Ground-state bootstrap of a circuit of four Josephson junctions on three islands

Superconducting islands 1, 2 and 3 and the ground, 0, are joined by the junctions 1–0, 1–3 (flux phase π/2), 2–0 and 3–0. A junction of the default area, 1, has capacitance C and Josephson energy 4, in units of e²/2C. A further capacitance C joins each of 1–2 and 2–3. H = 4nᵀc⁻¹n + V, where c is the capacitance matrix in units of C, nⱼ = −i ∂/∂φⱼ counts Cooper pairs, with no cut-off, and
  V = −4 cos φ₁ − 4 cos φ₂ − 4 cos φ₃ + 4 sin(φ₁ − φ₃).
Bound the ground energy E₀ on both sides.

Bounds, including derived ones, are rounded outwards (lower ones down, upper ones up). Gaps and growth factors come from the printed numbers.

Here c = [3, −1, −1; −1, 3, −1; −1, −1, 3], so the charging energy is 2n₁² + 2n₁n₂ + 2n₁n₃ + 2n₂² + 2n₂n₃ + 2n₃². The ground state is invariant under (φ₁, φ₂, φ₃) → (−φ₃, −φ₂, −φ₁). For an angle θ, write i[H, θ] = 2κm with [θ, m] = i, and V′ = i[m, V]. The stationarity of m sin tθ is the recursion 2κt⟨m cos tθ m⟩ = ⟨V′ sin tθ⟩ − ½κt³⟨cos tθ⟩. For instance, at t = 1:
  θ = φ₁: κ = 2, m = n₁ + 0.5n₂ + 0.5n₃, V′ = 4 sin φ₁ + 2 sin φ₂ + 2 sin φ₃ + 2 cos(φ₁ − φ₃)
    ⟨m cos θ m⟩ = 0.5 − 0.25⟨cos φ₁⟩ + 0.25⟨sin φ₃⟩ − 0.5⟨cos 2φ₁⟩ − 0.25⟨cos(φ₁ + φ₂)⟩ − 0.25⟨cos(φ₁ + φ₃)⟩ + 0.25⟨cos(φ₁ − φ₃)⟩ + 0.25⟨cos(φ₁ − φ₂)⟩ + 0.25⟨sin(2φ₁ − φ₃)⟩
  θ = φ₁ − φ₃: κ = 2, m = 0.5n₁ − 0.5n₃, V′ = 2 sin φ₁ − 2 sin φ₃ + 4 cos(φ₁ − φ₃)
    ⟨m cos θ m⟩ = 0.25⟨cos φ₁⟩ + 0.25⟨cos φ₃⟩ − 0.25⟨cos(φ₁ − φ₃)⟩ − 0.25⟨cos(2φ₁ − φ₃)⟩ − 0.25⟨cos(φ₁ − 2φ₃)⟩ + 0.5⟨sin(2φ₁ − 2φ₃)⟩
  θ = φ₂: κ = 2, m = 0.5n₁ + n₂ + 0.5n₃, V′ = 2 sin φ₁ + 4 sin φ₂ + 2 sin φ₃
    ⟨m cos θ m⟩ = 0.5 − 0.25⟨cos φ₂⟩ − 0.25⟨cos(φ₁ + φ₂)⟩ + 0.25⟨cos(φ₁ − φ₂)⟩ − 0.5⟨cos 2φ₂⟩ − 0.25⟨cos(φ₂ + φ₃)⟩ + 0.25⟨cos(φ₂ − φ₃)⟩

For a real periodic F, H is the local energy ε = (H exp F)/exp F plus a positive form in the operators ∂ⱼ − ∂ⱼF. Take
  F = 0.7 cos φ₁ + 0.6 cos φ₂ + 0.7 cos φ₃ − 0.7 sin(φ₁ − φ₃)
  ∂₁F = −0.7 sin φ₁ − 0.7 cos(φ₁ − φ₃)
  ∂₂F = −0.6 sin φ₂
  ∂₃F = −0.7 sin φ₃ + 0.7 cos(φ₁ − φ₃)
  ε = −1.83 − 2.6 cos φ₁ + 0.49 sin φ₁ − 2.8 cos φ₂ − 2.6 cos φ₃ − 0.49 sin φ₃ + 0.49 cos 2φ₁ + 0.42 cos(φ₁ + φ₂) + 0.49 cos(φ₁ + φ₃) − 0.49 cos(φ₁ − φ₃) + 2.6 sin(φ₁ − φ₃) − 0.42 cos(φ₁ − φ₂) + 0.36 cos 2φ₂ + 0.42 cos(φ₂ + φ₃) − 0.42 cos(φ₂ − φ₃) + 0.49 cos 2φ₃ − 0.49 sin(2φ₁ − φ₃) − 0.49 sin(φ₁ − 2φ₃) − 0.49 cos(2φ₁ − 2φ₃)
A sum of squares proves ε ≥ −9.9, so E₀ ≥ −9.9.

At level L, an operator O combines products of up to L of V's exponentials, and of up to L − 1 with one nⱼ. Every state has ⟨O†O⟩ ≥ 0, and the ground state is stationary and has ⟨O†[H, O]⟩ ≥ 0 too. The least and greatest ⟨H⟩ that they allow bound E₀, by exactly checked semidefinite duals. The gap is from the lower bound to the best trial energy, relative to the zero-point energy, E₀ − min V ≈ 5.97.

L | operators | lower, from ⟨O†O⟩ alone | lower | upper | gap | seconds
1 | 12 | −9.00 | −8.89 | none | 0.079 | 0.1
2 | 62 | −8.455 | −8.431 | −6.60 | 0.0020 | 5

Trial states give E₀ ≤ −7.68 (a product state) and E₀ ≤ −8.419 (all |nⱼ| ≤ 9). With constraints left out at level 2:

restriction | lower | distance from the best trial energy grows by
no exponential multiplies an nⱼ | −8.53 | ×9.3
only multiples of one term's angle | −8.434 | ×1.3
⟨O†[H, O]⟩ ≥ 0 only at level 1, stationarity kept | −8.453 | ×2.8
no product of two exponentials | −8.481 | ×5.2
no new operator uses φ₂ | −8.57 | ×13

The constraints bound other means too. The last two columns are uncertified.

mean of | certified at level 2, with ⟨H⟩ ≤ the trial energy | an optimum of ⟨O†O⟩ ≥ 0 at level 1 | product state
cos φ₁ | [0.6786, 0.6829] | 0.68 | 0.71
sin(φ₁ − φ₃) | [−0.6761, −0.6702] | −0.68 | −0.52
cos φ₂ | [0.753, 0.767] | 0.77 | 0.74
n₁² | [0.682, 0.700] | 0.57 | 0.55
n₁n₂ | [−0.105, −0.091] | −0.079 | 0 within 10⁻⁴
cos(φ₁ − φ₃) | [0.3849, 0.3892] | 0.39 | 0.37

O = 0.3 cos φ₁ + 0.4 sin φ₁ − sin φ₂ − 0.3 cos φ₃ + 0.4 sin φ₃ has zero mean, ⟨O[H, O]⟩ ≤ 1.156 and ⟨O²⟩ ≥ 0.383, so E₁ − E₀ ≤ 3.019 (diagonalization gives 2.407). With a flux phase of 0 on junction 1–3 instead, level 2 and a trial state put E₀ in [−9.693, −9.681], lower by at least 1.25. With a flux phase of π on junction 1–3 instead, level 2 and a trial state put E₀ in [−5.479, −5.456], higher by at least 2.94. The harmonic approximation min V + ½Σω, with min V ≈ −14.392 and ω ≈ 2.76, 4.56, 5.40, gives −8.032, which is provably too high.